A Landau-level droplet of twelve bosons at L = 33 with Gaussian repulsion: bounds from smaller clusters

Twelve bosons in the plane are restricted to one Landau level, with orbitals of angular momentum 0, 1, 2, … and total angular momentum L = 33, which leaves 7,476 states. A pair of relative angular momentum m (even) has the energy V_m = (1/2)^m, as for a Gaussian potential in the lowest level. Bound the least interaction energy E.

Bounds are rounded outwards (lower ones down, upper ones up), the certificate's constant down, and the first term of each S(x) up. Gaps come from the printed numbers.

The energy is Σ V_m n_m, where n_m ≥ 0 is the mean number of pairs with that m, so conditions on the n_m bound it from below. The m of the 66 pairs sum to 12/2 times the part of L that isn't in the centre of mass, so Σ m n_m ≤ 12·33/2 = 198, a mean m ≤ 3. The optimum, on the convex hull of V_m, is n₂ = 33 and n₄ = 33, with V₂ = 0.25 and V₄ = 1/16, so E ≥ 33·0.25 + 33·(1/16) → 10.31.

The guiding-centre structure factor at wave number √x is a mean square. Averaged over directions, that says S(x) = 6 exp(x/2) + Σ n_m L_m(x) ≥ 0, with Laguerre's L_m. With the first term rounded up, that optimum has S(1) ≈ 9.9 + 33·(−0.500) + 33·(−0.625) ≈ −27.2. Imposing it at 19 points up to x = 5 gives 20.04, at n₀ ≈ 10.92, n₂ ≈ 35.50, n₆ ≈ 14.81 and n₈ ≈ 4.77 (rounded afterwards). The rounded certificate is V_m ≥ 0.6158 − 0.0848 m + 0.359 L_m(1) + 0.0252 L_m(1.2) for m = 0, 2, …, 32, so E ≥ 66·0.6158 − 0.0848·198 − 0.359·9.9 − 0.0252·10.94 ≥ 20.02. The unrounded certificate, which isn't printed, proves the stronger 20.04.

Clusters give another bound. Let e_k(M) be the least energy of k particles with angular momentum M. Any k of the twelve have the same energy per pair as the whole, and a mean internal M ≤ 33(k − 1)/11, so the lower convex hull of e_k over all M ≤ 33 bounds that energy. Only M near the mean are listed, but the hull also takes in the others, bounded by diagonalization or by the hull for k − 1.
k = 3, mean M ≤ 6: for M = 1 to 11, e₃ ≥ 3, 1.875, 1.3125, 1.3125, 1.1367, 0.5093, 0.5093, 0.4545, 0.2174, 0.2174, 0.2174. The hull rests on M = 6, so E ≥ (66/3)·0.5093 ≥ 11.20.
k = 4, mean M ≤ 9: for M = 4 to 14, e₄ ≥ 3, 2.9999, 2.3179, 2.1029, 1.6146, 1.6146, 1.5104, 1.3657, 0.7952, 0.7952, 0.7543. The hull rests on M = 8 and 12, so E ≥ (66/6)·[(3/4)·1.6146 + (1/4)·0.7952] ≥ 15.50.
k = 5, mean M ≤ 12: for M = 7 to 17, e₅ ≥ 4.7401, 3.9167, 3.6847, 3.2006, 3.2006, 2.661, 2.5401, 2.3853, 1.9481, 1.891, 1.864. The hull rests on M = 12, so E ≥ (66/10)·2.661 ≥ 17.56.
k = 6, mean M ≤ 15: for M = 10 to 20, e₆ ≥ 6.0822, 5.8843, 5.1822, 5.1822, 4.6537, 4.2046, 4.024, 3.9121, 3.51, 3.4744, 2.9852. The hull rests on M = 15, so E ≥ (66/15)·4.2046 ≥ 18.50.

From above, the best single configuration, in the orbitals 0¹ 3¹¹ (exponents are occupations), has n₀, n₂, …, n₁₄ ≈ 19.94, 18.56, 10.31, 17.19, 0, 0, 0, 0 and, from all its unrounded n_m, E ≤ 25.50. Diagonalization gives 14.36, 24.95, 10.69, 11.81, 3.72, 0.41, 0.04, 0.001 and E ≤ 21.47.
bound | largest matrix | E ≥ | gap/21.47 | time
pairs | 1 | 10.31 | 52% | –
pairs and S(x) | 1 | 20.04 | 6.7% | 6 ms
k = 3 | 16 | 11.20 | 48% | 10 ms
k = 4 | 47 | 15.50 | 28% | 20 ms
k = 5 | 164 | 17.56 | 18% | 40 ms
k = 6 | 612 | 18.50 | 14% | 0.4 s

For L = 30 to 35, the best of these methods, rerun at each L, put E in [21.65, 23.05], [21.06, 22.78], [20.55, 22.16], [20.04, 21.47], [19.53, 21.11], [19.02, 20.58].